Rydberg blockade on a 14-site patch of the honeycomb lattice, at detuning Δ = 1.5

14 atoms sit on a triangular grid of spacing 1 (dots are empty):
 1   .   .   .   .   2
   3   4   .   5   6
 .   .   7   8   .   .
   .   9   .  10   .
 .   .  11  12   .   .
   .  13   .  14   .
A radius of 2.3 blockades 39 pairs. No such pair may be doubly excited. In units of half the Rabi frequency, H = −Σ σˣᵢ − Δk on the allowed configurations, where k counts excited atoms and Δ = 1.5. Bound the lowest energy E₀.

Bounds, including those on Hψ/ψ, ⟨k⟩ and the cliques' levels, are rounded outwards (lower ones down, upper ones up). Widths come from the printed bounds.

Keeping the blockade only inside the cliques {1,3,4}, {2,5,6}, {7…12}, {13,14} enlarges the space, which can only lower the energy. Each clique is then a superatom whose drive grows as √size, with lowest level −(1.5 + √(2.25 + 4×6))/2 > −3.312, −(1.5 + √(2.25 + 4×3))/2 > −2.638 and −(1.5 + √(2.25 + 4×2))/2 > −2.351, so E₀ ≥ −3.312 − 2×2.638 − 2.351 = −10.939.

Off-diagonal elements are ≤ 0, so E₀ ≥ min Hψ/ψ for any ψ > 0 (Barta). The N(k) configurations with k excitations leave at most F(k) atoms free to be excited. Take ψ = 0.72ᵏ. Then Hψ/ψ (last column) is lowest for an excited set that leaves the most free:
k | N | such a set | its free atoms | F | −k/0.72 − 1.5k − 0.72F ≥
0 | 1 | {} | {1…14} | 14 | −10.08
1 | 14 | {1} | {2,5…14} | 11 | −10.81
2 | 52 | {1,2} | {7…14} | 8 | −11.54
3 | 62 | {1,2,13} | {7,8,10} | 3 | −10.83
4 | 14 | {1,2,7,13} | {} | 0 | −11.56
So this ψ gives E₀ ≥ −11.56. From above, ψ = 0.9ᵏ weights the rows by N×0.81ᵏ ≈ 1, 11.3, 34.1, 32.9, 6.03. The unrounded weights give ⟨k⟩ ≥ 2.370, so E₀ ≤ −(1.5 + 2/0.9)⟨k⟩ ≤ −8.82.

Now let ψ be any function of k. Barta gives E₀ ≥ −11.16 if every ratio r(k) = ψ(k+1)/ψ(k) has F(k)r(k) ≤ 11.16 − 1.5k − k/r(k−1). Rounding each down:
  r(0) = 11.16/14 → 0.7971
  r(1) = (11.16 − 1.5 − 1/0.7971)/11 → 0.7641
  r(2) = (11.16 − 3 − 2/0.7641)/8 → 0.6928
  r(3) = (11.16 − 4.5 − 3/0.6928)/3 → 0.7765
and finally 11.16 − 6 − 4/0.7765 ≈ 0.0087 ≥ 0. This is a tridiagonal eigenproblem with squared off-diagonals (k+1)F(k) = 14, 22, 24, 12. Rayleigh's upper bound replaces F(k) by its mean (k+1)N(k+1)/N(k), giving 14, 2²×52/14 ≈ 14.9, 3²×62/52 ≈ 10.7, 4²×14/62 ≈ 3.61.

Or each excited atom brings its own factor:
atoms | neighbours | factor | true occupation ≈
1, 2 | 1: {3,4} | 1.02 | 0.58
3, 6 | 3: {1,4,7,9} | 0.77 | 0.11
13, 14 | 13: {9,11,12,14} | 1.02 | 0.33
4, 5 | 4: {1,3,5,7,8,9} | 0.77 | 0.04
11, 12 | 11: {7,8,9,10,12,13,14} | 0.28 | 0.02
7, 8 | 7: {3,4,5,8…12} | 0.72 | 0.18
9, 10 | 9: {3,4,7,8,10,11,12,13} | 0.72 | 0.11
Of the 143 configurations, none is worse than the first of these three:
  {3,5,11} excited, none free: −4.5 − 2/0.77 − 1/0.28 ≥ −10.669
  {3,6,11} excited, none free: −4.5 − 2/0.77 − 1/0.28 ≥ −10.669
  {2,4,10,13} excited, none free: −6 − 2/1.02 − 1/0.77 − 1/0.72 ≥ −10.649
So E₀ ≥ −10.669, against −11.56 with one factor.

Barta's and Rayleigh's bounds, each optimized separately, with parameters counted after symmetry and widths relative to the 3.4396 that driving provably gains below −6:
  ψ(k), from the two tridiagonal eigenvalues (4 parameters): [−11.1583, −8.9170], 65%
  a factor per excited atom (7 parameters): [−10.6345, −9.3545], 37%
  × a function of k (10 parameters): [−10.2644, −9.3724], 26%
  × a factor per free atom (16 parameters): [−9.6465, −9.4291], 6.3%
  × pair factors at distance 2 in the blockade graph (28 parameters): [−9.5624, −9.4317], 3.8%
  eigenvector (all 143 configurations): [−9.4397, −9.4396]

Elsewhere ψ(k) gives [−3.01, −2.69] at Δ = −4, [−7.68, −6.01] at Δ = 0, [−12.53, −10.24] at Δ = 2 and [−80.60, −80.18] at Δ = 20. For large Δ the ends approach −4Δ − 12/Δ and −4Δ − 3.61/Δ.